Torsional levels of oxazole-2-carbaldehyde

Let φ be the O–C–C–O dihedral angle of oxazole-2-carbaldehyde (SMILES O=Cc1ncco1). In cm⁻¹, on 2π-periodic functions,

H = −(d/dφ)F(d/dφ) + V, F = 2.06 − 0.01 cos φ + 0.12 cos 2φ,
V = 1817 − 356 cos φ − 1427 cos 2φ − 34 cos 3φ.

V was fitted to MP2/def2-TZVP energies along a relaxed scan (rms error 7 cm⁻¹), and F to the inverse reduced moment of inertia; the rounded numbers define H. Let E₀ < E₁ < … be the levels whose states are even in φ. Bound the ground level E₀ and the spacings above it, and find what they prove about the shape of oxazole-2-carbaldehyde. All claims are about this model, not about experiment.

Bounds, including derived ones, the tabulated min U and any figure marked "at least", are rounded outwards (lower ones down, upper ones up). Percentages come from the printed numbers.

Between 0° and 180°, V peaks at 93° (3249.7). The well at 0° has V = 0.000 and V″ = 6370.00, so its harmonic quantum is √(2·2.17000·6370.00) = 166.270 and its harmonic ground level 83.135. The well at 180° has V = 780.000 and V″ = 5046.00, so its harmonic quantum is √(2·2.19000·5046.00) = 148.666 and its harmonic ground level 854.333.

For any S(φ), Barta's inequality with exp S gives E₀ ≥ min U, where U = V − (FS′)′ − FS′². A cosine series S makes U a polynomial in cos φ, whose minimum is checked by Sturm's theorem.

S = 37.95 cos φ gives U ≈ 376.797 − 276.499 cos φ − 30.383 cos 2φ − 30.770 cos 3φ + 43.206 cos 4φ, with the minimum 82.300 at 6°.

S = 40.099 cos φ − 0.533 cos 2φ gives a U with the minima 82.3600 at 7° and 82.4513 at 112°.

S = 40.0117135 cos φ − 0.2381727 cos 2φ − 0.1203441 cos 3φ gives a U with the minima 82.407759 at 0°, 82.407761 at 11° and 82.797300 at 82°.

cosines in S | best min U found | distance to the upper bound 82.407878, relative to the zero-point energy 82.4 | time
1 | 82.29 | 0.14% | 80 ms
2 | 82.359 | 0.059% | 100 ms
3 | 82.40775 | 0.00016% | 200 ms

Excited levels need another argument. Keep cos mφ for m ≤ M. Within the omitted waves H ≥ 1.93m², and only the first 3 of them couple back, so a finite matrix bounds every level from below. That floor passes E₃ only from m ≈ √(853.6/1.93) = 21.0. The upper ends are Ritz values, and the results after this table use M = 42. Rows that would repeat the one above are left out.

M | E₀ | E₃ | time
6 | [−324, 157] | [192, 1703] | 6 ms
12 | [−89, 86] | [434, 1085] | 8 ms
18 | [82.23, 82.45] | [555, 854] | 10 ms
24 | [82.40778, 82.40793] | [820, 854] | 20 ms
30 | [82.407877, 82.407878] | [853.614619, 853.614620] | 20 ms

In this table Barta's bound with 3 cosines is passed at M = 24. The lowest harmonic level, 83.135, is too high by at least 0.72.

With E₁ in [407.5382, 407.5383], the spacing E₁ − E₀ is 325.13 to 325.14. The same truncation works in the other sector, where the bounds are subtracted before rounding. Among sin mφ, the lowest level is 163.81 to 163.82 above E₀. E₀ is about 3167.3 below the lowest peak, at 93°.

Which levels belong to the well at 180°? A Ritz vector's residual, over the certified distance to the neighbouring levels, bounds the error in any probability (Davis–Kahan), here by 2×10⁻⁶. The weights from 93° to 180°, with its symmetric images, are:

level | energy | weight
E₀ | [82.407877, 82.407878] | ≤ 0.001
E₁ | [407.5382, 407.5383] | ≤ 0.001
E₂ | [722.5438, 722.5439] | ≤ 0.001
E₃ | [853.614619, 853.614620] | ≥ 0.999

So E₃ is the first of these levels to lie mostly in that range, and it is below the well's rim, 3249.7. That conformer of oxazole-2-carbaldehyde is 771.20 to 771.21 cm⁻¹ above the ground level. Against the well at 0°, the minima alone would say 780.00, and the harmonic levels 771.20.

Gaps and ratios use the printed bounds unless stated. Intermediate decimals and uncertified values are each rounded from full precision.